6 repelling beads joined by 5 springs into a star with arms of 1, 1, 1, 1 and 1 springs

Classical beads a to f move in three dimensions. Each of the springs ab, bc, bd, be, bf has the energy r²/2, and each of the 15 pairs of beads adds 1/r³, r being their distance. Springs can cross. Enclose the lowest energy E₀.

Bounds are rounded outwards (lower ones down, upper ones up), the best c down, and energies in other dimensions up. Unless stated otherwise, gaps come from the printed bounds.

For any w > 0, 1/r³ ≥ m(w) − wr²/2 with m = (5/2)(w/3)^(3/5), and equality at w = 3/r⁵. Giving each pair a weight w leaves Σ m(w) plus a quadratic form in the positions, with the matrix Ω = L − L(w), where L is the springs' graph Laplacian and L(w) that of the weights. So Ω ⪰ 0 proves E₀ ≥ Σ m(w).

Equal weights. The degrees are 1, 5, 1, 1, 1, 1, and det(λ − L) = λ(λ − 1)⁴(λ − 6). Its lowest nonzero root, 1, must cover the eigenvalue 6w of L(w), so w = 0.1666 (rounded down) and E₀ ≥ 6.61.

Paths. There are 5, 10 pairs at graph distances D = 1, 2. Try w = c/D⁵. By Cauchy–Schwarz a pair's r² is at most D times the sum of r² along a shortest path, so it loads each spring there by c/D⁴, shared equally among such paths. The loads, divided by c, are
ab bc bd be bf: 1 + 4/16 = 1.25
Loads up to 1 keep Ω ⪰ 0, so c ≈ 0.8000. The unrounded c gives m ≈ 1.13115, 0.14139 and E₀ ≥ 7.06. Testing Ω directly allows c = 0.8648, for 7.40.

Free weights. E is convex in the Gram matrix of the beads, so its minimum in 5 dimensions is easy to find, and its unrounded distances give the best w, here rounded down.
pairs | D | r | w | m | r in 3D
ab bc bd be bf | 1 | 1.352 | 0.664 | 1.0115 | 1.36–1.37
ac ad ae af cd ce cf de df ef | 2 | 2.138 | 0.0671 | 0.2557 | 1.93–2.74
Ω has the diagonal 0.068, 1.68, 0.068, 0.068, 0.068, 0.068, and exact elimination finds only the positive pivots 0.07, 0.01, 0.0004, 0.0003, 0.0003. So E₀ ≥ 7.61. Weights of 14 digits (<0.01 s) give 7.61, and with the best of 150 descents in 3D,
7.61 ≤ E₀ ≤ 7.74.

Relative to the upper bound, the gap is 15% with equal weights, 8.8% with paths, 4.4% with the best c and 1.7% with free weights. The relaxed optimum spans 4 dimensions (numerically), with Σx² = 2.28, 2.28, 2.28, 2.28 along its principal axes. The trial has Σx² = 3.75, 2.77, 2.77. Of the gap, from unrounded values, under 0.1% is the quadratic form Ω, and the tangents lose over 99.9%, led by the row of ac (99.0%). The best energies found in 1D (14.87) and in 2D (8.11) obey the same bound.